Certifying the spin gap of a heptagonal bipyramid in the attractive Hubbard model

The nine sites have one orbital each, and the 21 bonds are 1–2–…–8, 1–7, 1–8, 1–9, 2–8, 2–9, 3–8, 3–9, 4–8, 4–9, 5–8, 5–9, 6–8, 6–9 and 7–9. The Hamiltonian is H = −t Σ hᵢⱼ + U Σ nᵢ↑nᵢ↓, where hᵢⱼ = Σσ (c†ᵢσ cⱼσ + h.c.) hops along a bond. Here t = 1 and U = −2, so energies are in units of t.

For 10 electrons in this finite lattice model, E(S) is the lowest energy with total spin S. Which spin lies lowest, and by how much?

Bounds are rounded outwards (lower ones down, upper ones up). Gaps and percentages come from the rounded numbers.

The one-electron levels are −4.873, −1.247 (twice), 0, 0.445 (twice), 1.802 (twice) and 2.873, so 10 free electrons leave an open shell, with two in the two orbitals at 0.445. Lieb's theorem for attraction gives a singlet ground state, but not the size of the gap. The table has the first four of the five possible spins.

S | multiplets | free electrons | E(S) ≤ (Lanczos vector)
0 | 5,292 | −13.84 | −20.326
1 | 7,560 | −13.84 | −19.558
2 | 2,700 | −12.04 | −17.027
3 | 315 | −8.99 | −12.668

The trial states suggest Δ = E(1) − E(0) ≈ 0.768, but a positive lower bound on Δ needs a lower bound on E(1) above −20.326. We minimize ⟨H⟩ over moments for which ⟨A†B⟩ is a positive semidefinite matrix, and verify the dual solution in interval arithmetic. The sector enters as ⟨A†Z⟩ = 0 for Z = Σnᵢ − 10 and the total Sᶻ − S and S⁺, which annihilate a multiplet's top state. Moments are averaged over the 28 permutations of the sites that preserve H. Rung 0 draws A and B from 1, cᵢσ, nᵢ, nᵢ↑nᵢ↓, cᵢ↑cᵢ↓ and the spins Sᵢ, and each later rung adds a family, all together with adjoints, spin-rotated images and i ↔ j.

rung | added | moments | seconds | E(0) ≥ | E(1) ≥ | Δ ≥ | Δ ≤
0 | – | 35 and 59 | 0.1 | −23.844 | −21.844 | −1.518 | 4.286
1 | nᵢ↓cᵢ↑ on the 9 sites | 46 and 81 | 0.1 | −21.008 | −20.036 | 0.290 | 1.450
2 | c†ⱼ↓cᵢ↑cᵢ↓ on the 21 bonds | 116 and 216 | 0.4 | −20.971 | −19.973 | 0.353 | 1.413
3 | nᵢcⱼ↑ on the 21 bonds | 218 and 409 | 0.8 | −20.622 | −19.772 | 0.554 | 1.064
4 | c†c and cc on all 36 pairs (the D, Q and G conditions) | 302 and 626 | 4.3 | −20.418 | −19.630 | 0.696 | 0.860
5 | c†ₖ↓cᵢ↑cᵢ↓ on the 15 pairs i, k two bonds apart | 394 and 812 | 6.0 | −20.392 | −19.591 | 0.735 | 0.834
6 | nᵢcₖ↑ on the 15 pairs i, k two bonds apart | 439 and 908 | 9.4 | −20.384 | −19.583 | 0.743 | 0.826
7 | Sᶻᵢcⱼ↑ + S⁻ᵢcⱼ↓ on the 21 bonds | 605 and 1283 | 18 | −20.370 | −19.577 | 0.749 | 0.812

Rung 1 is the first to prove Δ > 0, and the last bracket is 8.2% as wide as the expected gap. For the other spins, rung 0 without the condition on S⁺ gives E(S) ≥ −18.042 for all S ≥ 2. So the ground state is a singlet, and these bounds put every other spin at least 0.749 higher. The differences of each rung's two lower bounds, 0.972, 0.998, 0.850, 0.788, 0.801, 0.801 and 0.793 from rung 1 on, are only estimates. At rung 7, a rotation-invariant mixture with only ⟨S²⟩ ≥ 2 has 605 moments and gives E(1) ≥ −19.802, a loss of 0.225. Keeping Sᶻ = 1 but dropping the condition on S⁺ gives −19.577, with no loss at these digits.

Some uncertified moments at rung 7, beside the symmetry-averaged trial states', are:

moment | S = 0, optimum | S = 0, trial | S = 1, optimum | S = 1, trial
⟨Sᶻ₁⟩ | 0.000 | 0.000 | 0.140 | 0.140
⟨Sᶻ₈⟩ | 0.000 | 0.000 | 0.011 | 0.010
⟨h₁₂⟩ | 0.883 | 0.885 | 0.905 | 0.909
⟨h₁₈⟩ | 0.509 | 0.509 | 0.509 | 0.510
electrons per orbital at −1.247 | 1.941 | 1.944 | 1.963 | 1.968
electrons per orbital at 0.000 | 1.969 | 1.974 | 1.975 | 1.977
electrons per orbital at 0.445 | 0.993 | 0.990 | 1.001 | 0.999
electrons per orbital at 1.802 | 0.069 | 0.067 | 0.037 | 0.034

For other values of U the first rungs give these lower bounds on Δ.

U | E(0) ≤ | E(1) ≤ | difference | rung 1 | rung 2 | rung 3 | rung 4 | rung 5 | rung 6 | rung 7
−8 | −44.930 | −40.104 | 4.826 | 2.549 | 2.830 | 3.709 | 3.964 | 4.176 | 4.308 | 4.347
1 | −11.156 | −11.259 | −0.103 | −0.255 | −0.243 | −0.189 | −0.123 | −0.112 | −0.112 | −0.110
2 | −8.725 | −8.868 | −0.143 | −0.733 | −0.703 | −0.543 | −0.239 | −0.201 | −0.197 | −0.179
4 | −4.548 | −4.677 | −0.129 | −1.722 | −1.664 | −1.319 | −0.657 | −0.583 | −0.571 | −0.362
8 | 1.628 | 1.713 | 0.085 | −2.599 | −2.541 | −1.951 | −1.311 | −1.253 | −1.193 | −0.716
16 | 10.906 | 10.806 | −0.100 | −2.829 | −2.794 | −1.891 | −1.397 | −1.328 | −1.262 | −0.806